When do the charges 1 and −2 bind the state (1,0,0)?

An electron in ℝ³ has H = −½Δ − 1/r_A + 2/r_B in atomic units, with A and B fixed R apart. In ξ = (r_A+r_B)/R and η = (r_B−r_A)/R, that state has axial angular momentum m = 0, one node in ξ and no node in η. We enclose the critical distance R* beyond which its energy E is negative.

Bounds are rounded outwards (lower ones down, upper ones up). Gaps and percentages come from the printed bounds, and the last table's shares are rounded down.

Far apart it is A's n = 2 parabolic state with n₁ = 1 and n₂ = 0, and E ≈ −1/8 + 2/R − 6/R², whose first two terms cancel at R = 16. By scaling, a level once bound stays so as R grows. At zero energy, 2r_Ar_B·H splits into X = −∂(ξ²−1)∂ + Rξ and Y = −∂(1−η²)∂ − 3Rη. The state is bound exactly when X's second eigenvalue α and Y's lowest β have α + β < 0.
Put κ² = 2R and x = κ(ξ−1). Expand in Laguerre functions, f = e^(−x/2) Σ cₖLₖ(x). X is the diagonal κ(2k+1) + κ²/2 + ¼, plus D†D with D = x d/dx + ½. D†D is a sum of squares, Σ ¼[k·cₖ₋₁ − (k+1)cₖ₊₁]². On series Σ (2l+1)uₗPₗ(η) of Legendre polynomials, Y has the form Σ [(2l+1)(l²+l−3R)uₗ² + 3R(l+1)(uₗ−uₗ₊₁)²]. Dropping squares lowers every eigenvalue, setting coefficients to zero raises it, and the negative pivots of Gaussian elimination count a form's negative eigenvalues. Forms are shown rounded, but their pivots come from the exact ones.

Take κ = 4.8, so R = 11.52, and drop the squares that reach k ≥ 4 or l ≥ 6. X − 27 leaves a tail ≥ 27.9 and
−10.43c₀² − 0.83c₁² + 8.77c₂² + 18.37c₃² + 0.25c₁² + 0.25(c₀ − 2c₂)² + 0.25(2c₁ − 3c₃)²,
with the pivots −10.2 (c₀), 0.420 (c₁), 9.79 (c₂), 15.3 (c₃), so α ≥ 27. Y + 27 leaves a tail ≥ 34.4 and this matrix:
l | diagonal | to l+1 | pivot
0 | 27 | −34.56 | 27.0
1 | 87 | −69.12 | 42.8
2 | 165 | −103.7 | 53.3
3 | 273 | −138.2 | 71.2
4 | 423 | −172.8 | 155
5 | 419.6 | – | 227
With no negative pivot, β ≥ −27, so R* ≥ 11.52.

Take κ = 5, so R = 12.5, and zero the coefficients with k ≥ 4 or l ≥ 6. X − 29.2 leaves the form
−11.45c₀² − 1.45c₁² + 8.55c₂² + 18.55c₃² + 0.25c₁² + 0.25(c₀ − 2c₂)² + 0.25(2c₁ − 3c₃)² + 0.25(3c₂)² + 0.25(4c₃)²,
with the pivots −11.2 (c₀), −0.200 (c₁), 11.8 (c₂), 36.1 (c₃), so α < 29.2. Y + 29.2 leaves this matrix:
l | diagonal | to l+1 | pivot
0 | 29.2 | −37.5 | 29.2
1 | 93.6 | −75 | 45.4
2 | 176 | −112.5 | 52.2
3 | 288.4 | −150 | 46.0
4 | 442.8 | −187.5 | −46.3
5 | 651.2 | – | 1410
With one negative pivot, β < −29.2, so R* < 12.5.

With R tuned, longer cuts close in on R*:
Laguerre terms | Legendre terms | R* ≥ | R* < | gap/R* | time
3 | 2 | 6.3 | 40.2 | 281% | 10 ms
3 | 4 | 9.9 | 12.8 | 24% | 10 ms
4 | 6 | 12.025 | 12.089 | 0.53% | 10 ms
6 | 8 | 12.07818 | 12.07870 | 0.0043% | 20 ms
9 | 10 | 12.078621 | 12.078632 | 9.1×10⁻⁵% | 30 ms
The estimate 16 was 32% too large.

Past 12.1, separation at E < 0 encloses the energy:
R | E | share of −1/8, at least | large-R series
13 | [−0.00613, −0.00611] | 4.8% | −0.00666
16 | [−0.0230, −0.0229] | 18% | −0.0234
19 | [−0.0360, −0.0359] | 28% | −0.0364
24 | [−0.0519, −0.0518] | 41% | −0.0521
36 | [−0.0740, −0.0739] | 59% | −0.0741
60 | [−0.0933, −0.0932] | 74% | −0.0933